Lower bounds from smaller clusters, for charges (−1, −3, +2, +2) of masses (2, 2, 1.5, 1)

Four point charges move in continuous three-dimensional space, with H = Σ pᵢ²/2mᵢ + Σᵢ<ⱼ qᵢqⱼ/rᵢⱼ and ħ = 1. Particles 1 to 4 have charges −1, −3, +2, +2 and masses 2, 2, 1.5, 1. E is the bottom of the spectrum, at zero total momentum. Labels such as 13 name groups of particles. Bound E by splitting H.

Bounds are rounded outwards (lower ones down, upper ones up), with each ν in the sums over pairs rounded down. Gaps, and percentages of them, come from the printed numbers.

If H is split into pieces, E is at least the sum of their ground energies. An attraction −g/r with kinetic energy νk²/2, where the momentum k is conjugate to the separation, has the ground energy −g²/(2ν). An isolated pair has ν = 1/mᵢ + 1/mⱼ:
attracting pairs | g | ν | energy alone
13 | 2 | 7/6 | −12/7
14 | 2 | 1.5 | −4/3
23 | 6 | 7/6 | −108/7
24 | 6 | 1.5 | −12

Drop the repulsions (12, 34) and divide each particle's kinetic energy equally among its attractions. Rounded down, the pairs get ν₁₃ = ν₂₃ = 7/12; ν₁₄ = ν₂₄ = 0.75, so E ≥ −½[4/(7/12) + 4/0.75 + 36/(7/12) + 36/0.75] ≥ −60.953. Better, particle 1 gives 0.59 to 13 and 0.41 to 14; 2 gives 0.74 to 23 and 0.26 to 24; 3 gives 0.06 to 13 and 0.94 to 23; 4 gives 0.13 to 14 and 0.87 to 24. Then ν₁₃ = ν₁₄ = 0.335; ν₂₃ = 0.9966; ν₂₄ = 1, and E ≥ −½[2 × 4/0.335 + 36/0.9966 + 36/1] ≥ −48.002.

At zero total momentum p₁ can be eliminated, and any combination Σcₙpₙ with cⱼ − cᵢ = 1 (and c₁ = 0) is conjugate to the separation of i and j. A semidefinite program picks
k₁₃ = 0.78p₂ + p₃ + 0.68p₄, ν₁₃ = 0.574
k₁₄ = 0.66p₂ + 0.59p₃ + p₄, ν₁₄ = 0.615
k₂₃ = −0.45p₂ + 0.55p₃ − 0.18p₄, ν₂₃ = 1.088
k₂₄ = −0.34p₂ − 0.17p₃ + 0.66p₄, ν₂₄ = 1.336
To three decimals, Σνk² is 0.992p₂² + 1.156p₃² + 1.498p₄² + 0.99p₂·p₃ + 0.997p₂·p₄ + 0.991p₃·p₄, and twice the kinetic energy is p₂² + 1.167p₃² + 1.5p₄² + p₂·p₃ + p₂·p₄ + p₃·p₄. Unrounded, the latter minus the former is positive semidefinite. So E ≥ −½[4/0.574 + 4/0.615 + 36/1.088 + 36/1.336] ≥ −36.754.

A triple can also keep part of a repulsion. Each takes a positive part of the kinetic form, which fixes its three ν (rounded here, with their shares of the isolated values; the rest of each is spent in triples that lack that pair). Its energy is at least inf (hφ)/φ for its Hamiltonian h and any φ > 0 (Barta). Here log φ is a polynomial of 255 terms in compactified distances, and Bernstein expansions verify the infimum. With optimized shares:
234: potential −4.44/r₂₃ − 5.1/r₂₄ + 4/r₃₄, with ν₂₃ = 0.8375 (72%), ν₂₄ = 1.1821 (79%), ν₃₄ = 1.0310 (62%). Its pair 23 alone would have −11.77, and the triple is above −13.3933.
123: potential −2/r₁₃ − 1.56/r₂₃ + 1.77/r₁₂, with ν₁₃ = 0.6300 (54%), ν₂₃ = 0.3287 (28%), ν₁₂ = 0.2109 (21%). Its pair 23 alone would have −3.702, and the triple is above −3.9229.
124: potential −2/r₁₄ − 0.9/r₂₄ + 1.23/r₁₂, with ν₁₄ = 1.0195 (68%), ν₂₄ = 0.3143 (21%), ν₁₂ = 0.3014 (30%). Its pair 14 alone would have −1.962, and the triple is above −1.9746.
No attraction goes to 134. So E ≥ −13.3933 − 3.9229 − 1.9746 ≥ −19.291.

From above, 200 correlated Gaussians give E ≤ −18.728, in ball arithmetic. Relative to that energy:
pieces | E ≥ | gap | seconds
pairs, equal shares | −60.953 | 225% | –
pairs, tuned shares | −48.002 | 156% | –
pairs, mixed momenta | −36.754 | 96% | 0.02
triples | −19.291 | 3.0% | 49
Thus −19.291 ≤ E ≤ −18.728, from the row for triples. Triples close 97% of the gap that pairs leave.

The rest is uncertified. The triples' own trial energies add up to −19.198, so up to about 17% of their gap comes from bounding them, and the rest from the splitting. With the repulsions dropped, the best triples would give about −35.9. In the Gaussian state the repulsion is 3.03 (12) and 7.56 (34), or 59% of the pairs' gap of 18.026. Each triple's mean in that state exceeds its bound. The last column is the loss, relative to |E|, of the best splitting without that triple and its copies.
triple | mean | excess, over all copies | loss without it
234 | −13.2122 | 0.1811 | 51%
123 | −3.7274 | 0.1955 | 9.1%
124 | −1.7891 | 0.1855 | 6.8%

The relaxations' optimal ⟨1/r⟩, beside the Gaussian state's:
pairs | coupling | pairs' optimum | triples' optimum | Gaussians
12 | +3 | dropped | 1.1 | 1.01
13 | −2 | 3.48 | 1.4 | 1.06
14 | −2 | 3.25 | 1.4 | 1.12
23 | −6 | 5.51 | 4.5 | 4.62
24 | −6 | 4.49 | 2.7 | 2.66
34 | +4 | dropped | 1.8 | 1.89